A strict-correlation bound on the ground state of two electrons hopping on 8 sites of a triangular lattice

A finite lattice model has two spin-polarized electrons, at most one per site. Along two unit vectors at 60°, the sites are A (1,0), B (2,0), C (3,0), D (0,1), E (1,1), F (2,1), G (3,1), H (2,2):

   A B C
  D E F G
       H

The softened Coulomb pair energy 180/(r + 1) is rounded to w = 90, 66, 60, 49, 45 at squared distances r² = 1, 3, 4, 7, 9. An attraction −w to each of E and G (−130 on the site itself) gives the rounded site energies v = A −139, B −156, C −156, D −135, E −190, F −180, G −190, H −156. With n_i counting the particles on site i, the Hamiltonian is Ĥ = T + Σ v_i n_i + W, where W is the total repulsion and T hops with amplitude −t = −20 along the bonds AB, AD, AE, BC, BE, BF, CF, CG, DE, EF, FG, FH, GH. E₀ is its lowest eigenvalue.

Bounds are rounded outwards (lower ones down, upper ones up). Gaps come from the printed numbers.

The pair energies are
   B  C  D  E  F  G  H
A 90 60 90 90 66 49 49
B    90 66 90 90 66 60
C       49 66 90 90 66
D          90 60 45 49
E             90 60 66
F                90 90
G                   90

Upper bounds. Without hopping, the best configuration (list of occupied sites) is EG, with repulsion 60 and site energy −380, so E₀ ≤ −320. A trial vector from diagonalizing 28 states gives E₀ ≤ −385.53, with ⟨n⟩ = A 0.16, B 0.14, C 0.12, D 0.11, E 0.55, F 0.22, G 0.58, H 0.13 (rounding makes them total 2.01). Gaps are relative to the 65.53 that hopping gains.

Lower bounds. For any potential u, Ĥ = (T + Σ (v_i + u_i) n_i) + (W − Σ u_i n_i). The first part describes free fermions, and is at least the sum of its lowest filled levels, which are rounded down here. The second is classical, and is at least its minimum over the 28 configurations.
1. Take u = 0. The filled levels sum to −242.56 − 210.27 = −452.83. The classical minimum is 45, at DG. So E₀ ≥ −407.83 (gap 34%).
2. Take u = −v, which leaves bare hopping. The filled levels sum to −70.33 − 40.49 = −110.82. The classical minimum is 60 − 380 = −320, at EG. So E₀ ≥ −430.82 (gap 69%).
3. Take the mean field of the trial occupations, Σ_{j≠i} w_ij ⟨n_j⟩, rounded and shifted: u = (32, 51, 47, 28, 11, 57, 0, 41). The filled levels sum to −215.69 − 197.48 = −413.17. The classical minimum is 60 − 92 = −32, at BH. So E₀ ≥ −445.17 (gap 91%).
4. Maximize over u, which is Kohn–Sham theory with the strictly correlated functional, and round: u = (6, 23, 29, 0, 17, 40, 23, 17). The filled levels sum to −217.98 − 191.81 = −409.79. The classical minimum is 66 − 46 = 20, at AF (tied with AG, BG, BH, CD, CE, CH, DF and EG). So E₀ ≥ −389.79 (gap 6.5%).

Before u is rounded, mixtures of the free ground states and of the classical minima share one density, A 0.16, B 0.14, C 0.12, D 0.12, E 0.55, F 0.25, G 0.52, H 0.14 (uncertified). The determinant of the filled levels is itself a trial state, with energy at most −384.9. The gap of 4.26 has two sources: the trial vector lies 0.51 above step 4's sum of levels and 3.75 above its classical minimum. Eight of the vector's likeliest configurations are
configuration | repulsion W | Σu | W − Σu above its minimum | probability
EG | 60 | 40 | 0 | 0.312
EF | 90 | 57 | 13 | 0.095
AG | 49 | 29 | 0 | 0.085
BG | 66 | 46 | 0 | 0.080
CE | 66 | 46 | 0 | 0.065
EH | 66 | 34 | 12 | 0.065
DG | 45 | 23 | 2 | 0.055
FG | 90 | 63 | 7 | 0.041

Changing the hopping, with u optimized anew and each gap relative to that hopping's gain:
t | E₀ ≥, with u = 0 | E₀ ≥, best u | E₀ ≤ | gap
2 | −336.4 | −320.875 | −320.747 | 17%
5 | −343.2 | −325.85 | −325.00 | 17%
20 | −407.9 | −389.79 | −385.53 | 6.5%
50 | −567.0 | −550.66 | −545.16 | 2.4%
200 | −1394.4 | −1378.73 | −1372.96 | 0.55%